An electron in a layer with a magnetic field: Temple and Lehmann bounds

In effective atomic units, H = −½ d²/dz² + 0.125(z − 0.75)² acts in the 1D continuum region 0 < z < 3, with ψ = 0 on both walls. A magnetic field B = 0.5 lies in the plane of the walls, and the momentum along them centres its parabola at z = 0.75. Enclose E, the lowest level.

Bounds, including intermediate ones, are rounded outwards (lower ones down, upper ones up). Gaps and percentages come from the printed numbers.

If E < ρ ≤ E₂, the second level, then (H − E)(H − ρ) ≥ 0. That gives Temple's E ≥ ⟨H⟩ − variance/(ρ − ⟨H⟩) whenever ⟨H⟩ < ρ. Since 9/128 − 0.1875z + 0.125z² ≥ 0, and the second level without it is at least 2.193, E₂ ≥ 2.193. Rounding down, take ρ = 2.1.

Put z = 3x and write ψ = f(x). On 0 < x < 1,
  Hf = [−64f″ + (81 − 648x + 1296x²)f]/1152.
The measure is dx, and f needs f(0) = 0 and f(1) = 0. The first three basis functions are
  f₁ = x − x²,  Hf₁ = 1/9 + (9/128)x − (81/128)x² + (27/16)x³ − (9/8)x⁴
  f₂ = x² − x³,  Hf₂ = −1/9 + (1/3)x + (9/128)x² − (81/128)x³ + (27/16)x⁴ − (9/8)x⁵
  f₃ = x³ − x⁴,  Hf₃ = −(1/3)x + (2/3)x² + (9/128)x³ − (81/128)x⁴ + (27/16)x⁵ − (9/8)x⁶
i, j | ⟨fᵢ, fⱼ⟩ | ⟨fᵢ, Hfⱼ⟩ | ⟨Hfᵢ, Hfⱼ⟩
1, 1 | 1/30 | 5371/241920 | 1661797/92897280
1, 2 | 1/60 | 1139/96768 | 2089693/185794560
2, 2 | 1/105 | 139/15120 | 8768647/510935040
1, 3 | 1/105 | 37/5040 | 5405639/510935040
2, 3 | 1/168 | 443/64512 | ≈0.0166466164
3, 3 | 1/252 | 3401/591360 | ≈0.0187768206

Alone, f₁ has ⟨H⟩ = 5371/8064 ≈ 0.6660 and variance 0.09304. Subtracting 0.09304/1.434 ≈ 0.0649 gives E ≥ 0.6011.
The 2×2 secular equation 3096576ε² − 9795840ε + 5115797 = 0 has roots 0.65990 and 2.5036 (rounded up), so E ≤ 0.65990. Lehmann's vector, which maximizes the Temple bound, is near
  f = 5f₁ − f₂ = 5x − 6x² + x³,
  Hf = 2/3 + (7/384)x − (207/64)x² + (1161/128)x³ − (117/16)x⁴ + (9/8)x⁵,
with ⟨H⟩ = 4501/6816 ≈ 0.66036 and variance 0.08435. Subtracting 0.08435/1.440 ≈ 0.05858 gives E ≥ 0.6017.
The 3×3 secular equation ε³ − 9.01365ε² + 20.0868ε − 9.51876 ≈ 0 has roots 0.64959, 2.4981 and 5.8661 (rounded up), so E ≤ 0.64959. Lehmann's vector is near
  f = 4f₁ + 5f₂ − 5f₃ = 4x + x² − 10x³ + 5x⁴,
  Hf = −1/9 + (347/96)x − (2117/384)x² + (207/64)x³ + (909/128)x⁴ − (225/16)x⁵ + (45/8)x⁶,
with ⟨H⟩ ≈ 0.65521 and variance 0.01211. Subtracting 0.01211/1.445 ≈ 0.00838 gives E ≥ 0.64683.

More polynomials close the gap, which is given relative to Δ = E₂ − E ≈ 1.70:
functions | Ritz upper | Temple with Ritz's vector | Lehmann lower | gap/Δ | seconds
1 | 0.667 | 0.601 | 0.601 | 0.039 | 0.002
2 | 0.660 | 0.599 | 0.602 | 0.034 | 0.002
3 | 0.6496 | 0.6422 | 0.6471 | 0.0015 | 0.004
4 | 0.64910 | 0.64722 | 0.64822 | 5.2e-4 | 0.006
6 | 0.6490194 | 0.6490116 | 0.6490161 | 1.9e-6 | 0.009
8 | 0.6490192376 | 0.6490192173 | 0.6490192303 | 4.3e-9 | 0.01

The lower bound that each floor gives, with three functions (the last is min Hψ/ψ for a polynomial with one node):
floor | ρ | Lehmann
potential's minimum | 2.193 | 0.64755
local energy | 2.34 | 0.64810
At ρ = 2.1, raising the lower bound from 0.6471 to 0.6490192303 closes 77% of the 3-function gap.

The lowest level of H + gz is concave in g, with slope ⟨z⟩. Local-energy bounds put it above 0.663369 at g = 0.01, above 0.634635 at g = −0.01 and below 0.649020 at g = 0. The two chords give 1.4349 ≤ ⟨z⟩ ≤ 1.4385.